Entropy of the four-colouring problem on a three-dimensional net with coordination 3, 5 and 6

The infinite net has sites A, B and C in each cell (x,y,z). The bonds are A–A(0,0,1), A–B, A–B(0,−1,0), A–C, A–C(0,−1,0), B–B(0,0,1), B–C(−1,0,0) and their translates, where a bare letter means cell 0. Each site has one of the colours a, b, c, d, and δᵢⱼ is 1 for equal colours and 0 otherwise. The Boltzmann weight has a factor (1 − δᵢⱼ) for each bond. Z sums these weights on a box of N sites with free boundaries. Bound p = lim (ln Z)/N, the entropy per site.

Bounds are rounded outwards (lower ones down, upper ones up), and the gaps between them come from the printed numbers.

Label sublattices by x + z mod 2, and give the states a, b, c, d independent probabilities (1/2, 1/2, 0, 0) on A₀, B₁ and C₁; (0, 0, 1/2, 1/2) on A₁, B₀ and C₀, which breaks no exclusion. No state has an entropy above p, so p ≥ 0.6931.

Order the sites by z, then y, then x, then letter, and write the weight as a product of one factor W per site, which depends on that site and on a few earlier ones, its shield. Summing over the last site turns its W into a number R(shield), and so on backwards, so each site multiplies Z by between min R and max R. Moving a positive factor from some sites in one W to their translates in another leaves p unchanged, and can make R more even. Each site is numbered 0, and its shield 1, 2, … is the first k of its list, but always includes those before the semicolon, with which it interacts.
A: C(0,−1,0), B(0,−1,0), A(0,0,−1); C(−1,0,0), B(0,0,−1), A(0,1,−1), B(1,0,−1), B(1,−1,0), A(0,−1,0)
B: A, C(−1,0,0), B(0,0,−1); A(0,1,−1), B(0,1,−1), A(0,2,−1), B(0,−1,0), A(−1,0,0), B(1,1,−1)
C: A; B, B(1,0,−1), A(0,1,−1), A(1,1,−1), B(1,−1,0), B(0,1,−1), A(1,0,−1), C(1,−1,0)
Shield states are listed up to permuting the colours. States that break an exclusion within the shield cannot occur, and are left out.

With nothing moved, only the sites that interact with site 0 matter.
A: W = (1 − δ₀₁)(1 − δ₀₂)(1 − δ₀₃), so R(aaa) = 3, R(aab) = R(aba) = R(abb) = 2, R(abc) = 1.
B: W = (1 − δ₀₁)(1 − δ₀₂)(1 − δ₀₃), so R(aaa) = 3, R(aab) = R(aba) = R(abb) = 2, R(abc) = 1.
C: W = (1 − δ₀₁), and R = 3 always.
Hence 1 × 1 × 3 ≤ e^(3p) ≤ 3 × 3 × 3, and 0.366 ≤ p ≤ 1.099.

At k = 2, move factors from 1,2 of A to 0,2 of C.
A: W = (1 − δ₀₁)(1 − δ₀₂)(1 − δ₀₃) · (2/3)^δ₁₂, so R(aaa) = R(aba) = R(abb) = 3×2/3 = 2, R(aab) = 2×2/3 = 4/3, R(abc) = 1.
B: W = (1 − δ₀₁)(1 − δ₀₂)(1 − δ₀₃), so R(aaa) = 3, R(aab) = R(aba) = R(abb) = 2, R(abc) = 1.
C: With the exclusion already obeyed on 1–2, W = (1 − δ₀₁) · (3/2)^δ₀₂, and R = 3/2 + 2 = 7/2 always.
Hence 1 × 1 × 7/2 ≤ e^(3p) ≤ 2 × 3 × 7/2, and 0.417 ≤ p ≤ 1.015.

Next, arbitrary moved factors are optimized for each side separately, the lower one by a local search. The upper bound is then the Markov entropy decomposition, which replaces the entropy per site by that of a site given its shield. Gaps are relative to Δ ≈ 0.765, the midpoint of the best bounds.
k | shield states | p ≥ | p ≤ | gap/Δ | time
1 | 11 | 0.366 | 1.099 | 96% | 0.1 s
2 | 11 | 0.462 | 1.015 | 72% | 0.05 s
3 | 13 | 0.462 | 0.945 | 63% | 0.05 s
4 | 35 | 0.462 | 0.882 | 55% | 0.06 s
5 | 88 | 0.481 | 0.856 | 49% | 0.08 s
6 | 274 | 0.552 | 0.851 | 39% | 0.1 s
7 | 902 | 0.575 | 0.850 | 36% | 0.2 s
8 | 2,678 | 0.603 | 0.849 | 32% | 0.9 s
9 | 8,656 | 0.625 | 0.836 | 28% | 3 s

No lower bound in the table beats the product state's, so the result is 0.6931 ≤ p ≤ 0.836. The Bethe approximation, 0.7633, is not excluded by the bounds. At k = 6, the upper bound is 1.099 with nothing moved, no better with one-site factors, 0.867 with pairs and 0.851 with triples, as with all factors.